A two-dimensional donor with Rashba and Dresselhaus couplings, in an in-plane Zeeman field

In effective atomic units, H = ½p² + 1.25σ_xp_y − 1.75σ_yp_x − 0.1σ_x − 1/r, with Pauli matrices σ. The Rashba and Dresselhaus constants are 1.5 and −0.25, with x along [110]. Enclose E, the lowest level with even parity under x → −x combined with σ_x, in the 2D continuum.

Bounds, including intermediate ones, are rounded outwards (lower ones down, upper ones up). Gaps and percentages come from the printed numbers.

Without the attraction, H₀ has the lowest band ½p² − √((1.25p_y − 0.1)² + (1.75p_x)²). At its minimum the spin makes an angle with the field whose cosine is 1/15, and the energy is E₀ = −1.75²/2 − 0.1²/3 ≈ −1.53458. Below, a label (m, spin) stands for its normalized projection on the mirror sector, so that m = 0 with ↑ has the spinor (|↑⟩ + |↓⟩)/√2.

Absorbing the coupling into a matrix gauge field costs at most (1.5625 + 3.0625)/2, so the diamagnetic inequality gives E ≥ −2 − 2.3125 − 0.1 = −4.4125. Giving 0.265p² to the attraction puts its lowest level in this sector, n = 1/2, at −2/0.53. Then the band of H₀ − 0.265p² starts at −1.75²/0.94 − 0.47·0.1²/3 ≥ −3.260. Together, E ≥ −7.034. From above, the trial function e^(−λr) with n, m, spin = 1/2, 0, ↑ has ⟨H⟩ = 0.5λ² − 2λ − 0.1, and λ = 2 gives E ≤ −2.1.

To prove E ≥ ε, show that H − ε has no negative eigenvalue. For a share t of the kinetic energy, write H − ε = [t(p² + λ²)/2 − 1/r] + W. The bracket is diagonal in the Sturmians, which are Coulomb functions with the common exponent λ and ⟨1/r⟩ = 1. Its entries are tλn − 1, with n = radial nodes + |m| + ½, so only the first few are negative. If W ≥ 0, then W ≥ WP(PWP)⁻¹PW for any projector P (Aronszajn), and with P on a few Sturmians that leaves a finite matrix. For one function φ, with w = ⟨s, Wφ⟩ on each Sturmian s, the determinant changes sign, so that one negative eigenvalue is lifted, if ⟨φ, Wφ⟩ + Σw²/(tλn − 1) < 0. Sturmians left out of a table have w = 0.

Take t = 0.43, λ = 3 and ε = −4.66. Then the band of H₀ − 0.215p² starts at −1.75²/1.14 − 0.57·0.1²/3 ≥ −2.68831. That is at least ε + tλ²/2 = −2.725, so W ≥ 0. For the single Sturmian φ with n, m, spin = 1/2, 0, ↑,
  Wφ = [0.855/r + 0.16 + 1.25σ_xp_y − 1.75σ_yp_x − 0.1σ_x]φ.
The table has each operator's element between s and φ at λ = 1. By scaling, w is their sum with the weights 0.16/3 ≈ 0.053333, 1.25, −1.75 and −0.1/3 ≈ −0.033333, plus 0.855 for s = φ.
s (n, m, spin) | overlap | σ_xp_y | σ_yp_x | σ_x | w | tλn − 1 | w²/(tλn − 1)
1/2, 0, ↑ | 1/2 | 0 | 0 | 1/2 | 0.86500 | −0.355 | −2.1077
3/2, 0, ↑ | −1/2 | 0 | 0 | −1/2 | −0.010000 | 0.935 | 1.07e-4
3/2, 1, ↑ | 0 | √2/4 | √2/4 | 0 | −0.17678 | 0.935 | 0.033424
3/2, 1, ↓ | 0 | √2/4 | −√2/4 | 0 | 1.0607 | 0.935 | 1.2033
The last column and ⟨φ, Wφ⟩ = 0.86500 add up to −0.0059 < 0. That lifts the bracket's only negative entry, so E ≥ −4.66.

A mixture φ = Σ c·s does better, at t = 0.36, λ = 3 and ε = −4.15. Then the band of H₀ − 0.18p² starts at −1.75²/1.28 − 0.64·0.1²/3 ≥ −2.39472. That covers ε + tλ²/2 = −2.53. With ⟨X⟩ for ⟨s, Xφ⟩ at λ = 3,
  w = ⟨s, Wφ⟩ = 1.92·n·c − 0.35⟨1⟩ + 1.25⟨σ_xp_y⟩ − 1.75⟨σ_yp_x⟩ − 0.1⟨σ_x⟩.
s (n, m, spin) | c | ⟨1⟩ | ⟨σ_xp_y⟩ | ⟨σ_yp_x⟩ | ⟨σ_x⟩ | w | tλn − 1 | w²/(tλn − 1)
1/2, 0, ↑ | 20 | 3.3333 | −1.7678 | 2.4749 | 3.3333 | 11.159 | −0.46 | −270.70
3/2, 0, ↑ | 0 | −3.3333 | 0 | 0 | −3.3333 | 1.5000 | 0.62 | 3.6290
3/2, 1, ↑ | 1 | 0.500000 | 7.07107 | 7.07107 | −3.00000 | −0.53054 | 0.62 | 0.454
3/2, 1, ↓ | −6 | −3.0000 | 7.0711 | −7.0711 | 0.50000 | 4.9333 | 0.62 | 39.254
5/2, 0, ↑ | 0 | 0 | 1.7678 | −2.4749 | 0 | 6.5408 | 1.7 | 25.166
5/2, 1, ↑ | 0 | −0.288675 | 0 | 0 | 1.73205 | −0.072169 | 1.7 | 0.00306
5/2, 1, ↓ | 0 | 1.73205 | 0 | 0 | −0.288675 | −0.57735 | 1.7 | 0.196
5/2, 2, ↑ | 0 | 0 | −5.1962 | −5.1962 | 0 | 2.5981 | 1.7 | 3.9707
5/2, 2, ↓ | 0 | 0 | 0.86603 | −0.86603 | 0 | 2.5981 | 1.7 | 3.9707
Here Σ cw = 193.0 and the last column sums to −194.1. Their total is negative, so E ≥ −4.15.

Now P takes all Sturmians with n ≤ N. The upper bound is Rayleigh–Ritz's in the same shells, with its own λ, and both are checked in interval arithmetic.
N | functions | λ | t | lower | upper | gap/binding | seconds, given λ
1/2 | 1 | 3 | 0.43 | −4.66 | −2.1 | 1.0 | 0.009
3/2 | 4 | 2.9 | 0.38 | −4.10 | −3.82 | 0.11 | 0.009
5/2 | 9 | 2.9 | 0.37 | −4.002 | −3.957 | 0.018 | 0.009
9/2 | 25 | 2.9 | 0.369 | −3.98635 | −3.98561 | 3.0e-4 | 0.01
13/2 | 49 | 2.9 | 0.369 | −3.9861137 | −3.9861021 | 4.7e-6 | 0.02
19/2 | 100 | 2.9 | 0.36 | −3.986110054 | −3.986110030 | 9.8e-9 | 0.02
With E₀ = −3683/2400, the binding energy obeys 2.451526696 ≤ E₀ − E ≤ 2.451526721, and relative gaps use its lower end. The earlier lower bounds fall short of the best upper one by 17% (diamagnetic inequality), 124% (shared kinetic energy), 27% (one-function projection) and 6.7% (mixture).

Perturbation theory from −2 adds −0.1 at first order, and −2.3125 (|m| = 1) at second order. Its total, −4.413, is below the best lower bound by 17% of the binding energy.

Keeping only the lowest angular momenta, at N = 9/2 and the same λ, with t searched afresh:
max abs(m) | its weight in ψ at N = 19/2 (uncertified) | lower | upper
0 | 0.70755 | −4.59 | −2.0
1 | 0.27976 | −4.020 | −3.939
2 | 0.01077 | −3.9896 | −3.9771
3 | 0.00185 | −3.98645 | −3.98539

The best Ritz function's moments (uncertified), with the first trial's in brackets, are ⟨1/r⟩ ≈ 4.40 (4.00), ⟨r⟩ ≈ 0.439 (0.500), ⟨σ_xp_y⟩ ≈ −0.739 (0), ⟨σ_yp_x⟩ ≈ 1.45 (0) and ⟨σ_x⟩ ≈ 0.593 (1.00).

Varying a factor on the coupling:
factor | E₀ | binding at least | at most
0.3 | −0.1748 | 2.1186 | 2.1187
0.7 | −0.7571 | 2.3195 | 2.3196
1 | −1.535 | 2.4515 | 2.4516
1.4 | −3.003 | 2.5869 | 2.5870

The sector's lowest level of H + gσ_x is concave in g, and its slope is the mean ⟨σ_x⟩. So the chords between lower bounds at ±g and E ≤ −3.986110030 enclose that mean.
g | lower at g | lower at −g | mean ≥ | ≤
0.03 | −3.968440575 | −4.004016297 | 0.5889 | 0.5969
0.003 | −3.984332358 | −3.987890117 | 0.59255 | 0.59337
0.0003 | −3.985932177 | −3.986287953 | 0.59284 | 0.59308